Certified correlations of a spin-(½, 3/2, ½) Heisenberg strip with three sites and two octagons per cell

Each cell n ∈ ℤ has spins aₙ, bₙ and cₙ of lengths ½, 3/2 and ½ (ħ = 1), and

H = Σₙ [aₙ·bₙ + bₙ·cₙ₊₁ + aₙ·cₙ + cₙ·aₙ₊₂].

Bound the mean of O = bₙ·cₙ₊₁, averaged over n, in every ground state, and then other correlations.

Bounds are rounded outwards (lower ones down, upper ones up), sometimes with a tiny safety margin. Widths come from the printed bounds.

The spectrum of O runs from −1.25 to 0.75. A matrix-product state of bond dimension χ = 48 has energy at most U = −2.7437 per cell. A ground state of H is a trial state for H + tΣₙO, so if that operator's energy is at least L(t), then t⟨O⟩ ≥ L(t) − U.

For t = −1, that operator is the sum of the translates of

K = a₃·b₃ + a₃·c₃ + c₁·a₃.

The cluster also holds a₂, b₂ and c₂, which this operator leaves free but the sectors count. The lowest sectors of K begin at −1.750 for total spin ½, −1.750 for 3/2, −1.75 for 5/2, −1.75 for 7/2 and −1.75 for 9/2. So ⟨O⟩ ≤ (−1.751 + 2.7437)/(−1) ≤ −0.992.

Averaged over translations, any state's density matrix on the consecutive sites b₁, c₁, a₂, b₂, c₂, a₃, b₃, c₃, a₄ (written b₁…a₄) has equal marginals on its first and last six spins. Minimizing the energy over all such matrices, at round values of t picked with hindsight from the optimization below, gives:

t | L(t) | ⟨O⟩
−2 | −2.456 | ≤ −0.143
−1 | −1.739 | ≤ −1.004
−0.5 | −2.242 | ≤ −1.003
2 | −5.245 | ≥ −1.251
5 | −8.967 | ≥ −1.245
10 | −15.201 | ≥ −1.246

With t optimized for each side, and shown rounded, the interval closes as follows. Each row rests on separate certificates, which are not printed. At infinite t, H drops out, which leaves a bound on O alone, such as an end of its spectrum. Widths are fractions of the operator's spectral range.

best cluster tried of each length, by L(0) | L(0) | best t (lower, upper) | ⟨O⟩ | width | time
b₁…a₃ | −3.301 | ∞, −0.98 | −1.25 to −0.637 | 31% | 0.2 s
c₁…c₃ | −2.897 | ∞, −0.98 | −1.25 to −0.993 | 13% | 0.3 s
b₁…c₃ | −2.874 | ∞, −0.925 | −1.25 to −1.008 | 12% | 1 s
b₁…a₄ | −2.816 | 4.9, −0.749 | −1.245 to −1.028 | 11% | 5 s

Without any U, b₁…a₄ allows −1.25 to 0.75; with U = −1.99999 (χ = 1), −1.25 to −0.261; with U = −2.325 (χ = 2), −1.25 to −0.586; with U = −2.682 (χ = 4), −1.25 to −0.952; with U = −2.723 (χ = 8), −1.248 to −1.001.

The same method bounds other means. The last two columns, from the density matrix that gives L(0) and from the trial state, are uncertified.

operator | spectral range | proved on b₁…a₄ | width | at L(0) | trial state
aₙ·bₙ | 2 | −1.245 to −1.028 | 11% | −1.177 | −1.162
bₙ·cₙ₊₁ | 2 | −1.245 to −1.028 | 11% | −1.177 | −1.161
aₙ·cₙ | 1 | −0.359 to −0.063 | 30% | −0.217 | −0.215
cₙ·aₙ₊₂ | 1 | −0.374 to −0.114 | 26% | −0.245 | −0.206
bₙ·cₙ | 2 | 0.109 to 0.703 | 30% | 0.546 | 0.508
cₙ·aₙ₊₁ | 1 | −0.019 to 0.209 | 23% | 0.122 | 0.118
bₙ·aₙ₊₁ | 2 | 0.109 to 0.703 | 30% | 0.546 | 0.508
cₙ·bₙ₊₁ | 2 | −0.780 to 0.014 | 40% | −0.464 | −0.417
aₙ·aₙ₊₁ | 1 | −0.268 to 0.005 | 27% | −0.138 | −0.132

These averages over n have consequences. The spins aₙ and bₙ are entangled for at least some n, as −1.028 < −0.75, the limit for separable states. The spins bₙ and cₙ₊₁ are entangled for at least some n, as −1.028 < −0.75. The signs of ⟨cₙ·aₙ₊₁⟩, ⟨cₙ·bₙ₊₁⟩ and ⟨aₙ·aₙ₊₁⟩ stay open.